Masses 1, 1, 2 and 5 with charges 1, 2, 1 and 2 in a 3D trap, at coupling 0.2

In the 3D continuum (ħ = 1), with no exchange symmetry imposed,
H = p₁²/2 + p₂²/2 + p₃²/4 + p₄²/10 + r₁²/2 + r₂² + r₃²/2 + r₄² + 0.4/r₁₂ + 0.2/r₁₃ + 0.4/r₁₄ + 0.4/r₂₃ + 0.8/r₂₄ + 0.4/r₃₄.
Bound the lowest energy E.

Final and intermediate bounds are rounded outwards (lower ones down, upper ones up), with their coefficients rounded in the safe direction. Gaps come from the printed bounds.

1. No repulsion. Dropping the positive repulsion leaves independent oscillators, so E ≥ (3/2)(1 + √2 + √2/2 + √10/5) ≥ 5.630.

2. Tangents. By convexity in r², g/r ≥ 3g/(2d) − gr²/(2d³):
d = 1.7: 0.4/r₁₂ ≥ 0.3529 − 0.082r₁₂²/2
d = 2: 0.2/r₁₃ ≥ 0.15 − 0.025r₁₃²/2
d = 1.5: 0.4/r₁₄ ≥ 0.4 − 0.119r₁₄²/2
d = 1.6: 0.4/r₂₃ ≥ 0.375 − 0.098r₂₃²/2
d = 1.4: 0.8/r₂₄ ≥ 0.8571 − 0.292r₂₄²/2
d = 1.4: 0.4/r₃₄ ≥ 0.4285 − 0.146r₃₄²/2
The potential is then at least 2.5635 + Σ Kᵢⱼrᵢ·rⱼ/2, with K = [0.774, 0.082, 0.025, 0.119; 0.082, 1.528, 0.098, 0.292; 0.025, 0.098, 0.731, 0.146; 0.119, 0.292, 0.146, 1.443].

3. A sum of squares. For symmetric B and the mass matrix M, Σ ‖(∇ⱼ + (Br)ⱼ)ψ‖²/(2mⱼ) ≥ 0 says that the kinetic energy plus r·BM⁻¹Br/2 is at least (3/2)Σ Bᵢᵢ/mᵢ. B = [0.87, 0.04, 0.01, 0.08; 0.04, 1.22, 0.05, 0.16; 0.01, 0.05, 1.19, 0.12; 0.08, 0.16, 0.12, 2.63] leaves
K − BM⁻¹B = [0.01417, −0.00441, 0.00643, 0.00032; −0.00441, 0.03163, 0.00301, 0.00644; 0.00643, 0.00301, 0.01747, 0.00268; 0.00032, 0.00644, 0.00268, 0.02042],
which is diagonally dominant, hence nonnegative. Dropping it, E ≥ 2.5635 + (3/2)(0.87 + 1.22 + 1.19/2 + 2.63/5) = 7.38.

4. A Gaussian trial state. In exp(−r·Cr/20), ⟨pᵢ²⟩ = 0.15Cᵢᵢ, and each Cartesian component has the covariance 5C⁻¹. A component of rᵢⱼ has the variance σ² = 5(C⁻¹ᵢᵢ + C⁻¹ⱼⱼ − 2C⁻¹ᵢⱼ), and ⟨1/rᵢⱼ⟩ = √(2/π)/σ. Take C = [8, 0, 0, 1; 0, 12, 1, 2; 0, 1, 11, 2; 1, 2, 2, 25], whose leading minors are 8, 96, 1048, 25397, with C⁻¹ = [3191, 20, 22, −131; 20, 2157, −167, −160; 22, −167, 2356, −176; −131, −160, −176, 1048]/25397.
Kinetic energy: 0.075(8 + 12 + 11/2 + 25/5) = 2.2875
Trap: (15/2)(3191 + 2·2157 + 2356 + 2·1048)/25397 ≤ 3.5311
Repulsion: √(10158.8/π)·(0.4/√5308 + 0.2/√5503 + 0.4/√4501 + 0.4/√4847 + 0.8/√3525 + 0.4/√3756) ≤ 2.2687
So E ≤ 2.2875 + 3.5311 + 2.2687 ≤ 8.088.

Result: 7.38 ≤ E ≤ 8.088. The gap is 28.8% of the trial energy's rise above step 1, 2.458.

Second case. With no exchange symmetry imposed,
H = p₁²/2 + p₂²/2 + p₃²/4 + p₄²/10 + r₁²/2 + r₂² + r₃²/2 + r₄² + 1/r₁₂ + 0.5/r₁₃ + 1/r₁₄ + 1/r₂₃ + 2/r₂₄ + 1/r₃₄.

1. No repulsion. As in the last case.

2. Tangents. By convexity in r², g/r ≥ 3g/(2d) − gr²/(2d³):
d = 2: 1/r₁₂ ≥ 0.75 − 0.125r₁₂²/2
d = 2: 0.5/r₁₃ ≥ 0.375 − 0.063r₁₃²/2
d = 1.7: 1/r₁₄ ≥ 0.8823 − 0.204r₁₄²/2
d = 2: 1/r₂₃ ≥ 0.75 − 0.125r₂₃²/2
d = 1.6: 2/r₂₄ ≥ 1.875 − 0.489r₂₄²/2
d = 1.6: 1/r₃₄ ≥ 0.9375 − 0.245r₃₄²/2
The potential is then at least 5.5698 + Σ Kᵢⱼrᵢ·rⱼ/2, with K = [0.608, 0.125, 0.063, 0.204; 0.125, 1.261, 0.125, 0.489; 0.063, 0.125, 0.567, 0.245; 0.204, 0.489, 0.245, 1.062].

3. A sum of squares. B = [0.76, 0.06, 0.04, 0.15; 0.06, 1.1, 0.07, 0.31; 0.04, 0.07, 1.03, 0.23; 0.15, 0.31, 0.23, 2.12] leaves
K − BM⁻¹B = [0.0215, 0.0027, 0.0009, 0.0032; 0.0027, 0.02573, −0.00471, −0.00049; 0.0009, −0.00471, 0.01947, 0.00133; 0.0032, −0.00049, 0.00133, 0.01807],
which is diagonally dominant, hence nonnegative. Dropping it, E ≥ 5.5698 + (3/2)(0.76 + 1.1 + 1.03/2 + 2.12/5) ≥ 9.768.

4. A Gaussian trial state. Take C = [7, 1, 1, 2; 1, 10, 1, 4; 1, 1, 9, 3; 2, 4, 3, 20], whose leading minors are 7, 69, 606, 10531, with C⁻¹ = [1570, −97, −124, −119; −97, 1153, −46, −214; −124, −46, 1244, −165; −119, −214, −165, 606]/10531.
Kinetic energy: 0.075(7 + 10 + 9/2 + 20/5) = 1.9125
Trap: (15/2)(1570 + 2·1153 + 1244 + 2·606)/10531 ≤ 4.5096
Repulsion: √(4212.4/π)·(1/√2917 + 0.5/√3062 + 1/√2414 + 1/√2489 + 2/√2187 + 1/√2180) ≤ 4.8384
So E ≤ 1.9125 + 4.5096 + 4.8384 ≤ 11.261.

Result: 9.768 ≤ E ≤ 11.261. The gap is 26.5% of the trial energy's rise above step 1, 5.631.

Third case. With no exchange symmetry imposed,
H = p₁²/2 + p₂²/2 + p₃²/4 + p₄²/10 + r₁²/2 + r₂² + r₃²/2 + r₄² + 2/r₁₂ + 1/r₁₃ + 2/r₁₄ + 2/r₂₃ + 4/r₂₄ + 2/r₃₄.

1. No repulsion. Dropping the positive repulsion leaves independent oscillators, so E ≥ (3/2)(1 + √2 + √2/2 + √10/5) ≥ 5.63.

2. Tangents. By convexity in r², g/r ≥ 3g/(2d) − gr²/(2d³):
d = 2.1: 2/r₁₂ ≥ 1.428 − 0.216r₁₂²/2
d = 2: 1/r₁₃ ≥ 0.75 − 0.125r₁₃²/2
d = 2: 2/r₁₄ ≥ 1.5 − 0.25r₁₄²/2
d = 2: 2/r₂₃ ≥ 1.5 − 0.25r₂₃²/2
d = 2: 4/r₂₄ ≥ 3 − 0.5r₂₄²/2
d = 2: 2/r₃₄ ≥ 1.5 − 0.25r₃₄²/2
The potential is then at least 9.678 + Σ Kᵢⱼrᵢ·rⱼ/2, with K = [0.409, 0.216, 0.125, 0.25; 0.216, 1.034, 0.25, 0.5; 0.125, 0.25, 0.375, 0.25; 0.25, 0.5, 0.25, 1].

3. A sum of squares. B = [0.6, 0.12, 0.1, 0.2; 0.12, 0.98, 0.16, 0.33; 0.1, 0.16, 0.79, 0.22; 0.2, 0.33, 0.22, 2.01] leaves
K − BM⁻¹B = [0.0216, 0.0052, −0.0025, −0.001; 0.0052, 0.02462, 0.00348, 0.00234; −0.0025, 0.00348, 0.01767, 0.00186; −0.001, 0.00234, 0.00186, 0.01888],
which is diagonally dominant, hence nonnegative. Dropping it, E ≥ 9.678 + (3/2)(0.6 + 0.98 + 0.79/2 + 2.01/5) ≥ 13.24.

4. A Gaussian trial state. Take C = [6, 1, 1, 2; 1, 9, 2, 5; 1, 2, 7, 3; 2, 5, 3, 15], whose leading minors are 6, 53, 342, 3906, with C⁻¹ = [689, −23, −61, −72; −23, 545, −83, −162; −61, −83, 629, −90; −72, −162, −90, 342]/3906.
Kinetic energy: 0.075(6 + 9 + 7/2 + 15/5) ≤ 1.613
Trap: (15/2)(689 + 2·545 + 629 + 2·342)/3906 ≤ 5.938
Repulsion: √(1562.4/π)·(2/√1280 + 1/√1440 + 2/√1175 + 2/√1340 + 4/√1211 + 2/√1151) ≤ 8.232
So E ≤ 1.613 + 5.938 + 8.232 ≤ 15.79.

Result: 13.24 ≤ E ≤ 15.79. The gap is 25.1% of the trial energy's rise above step 1, 10.16.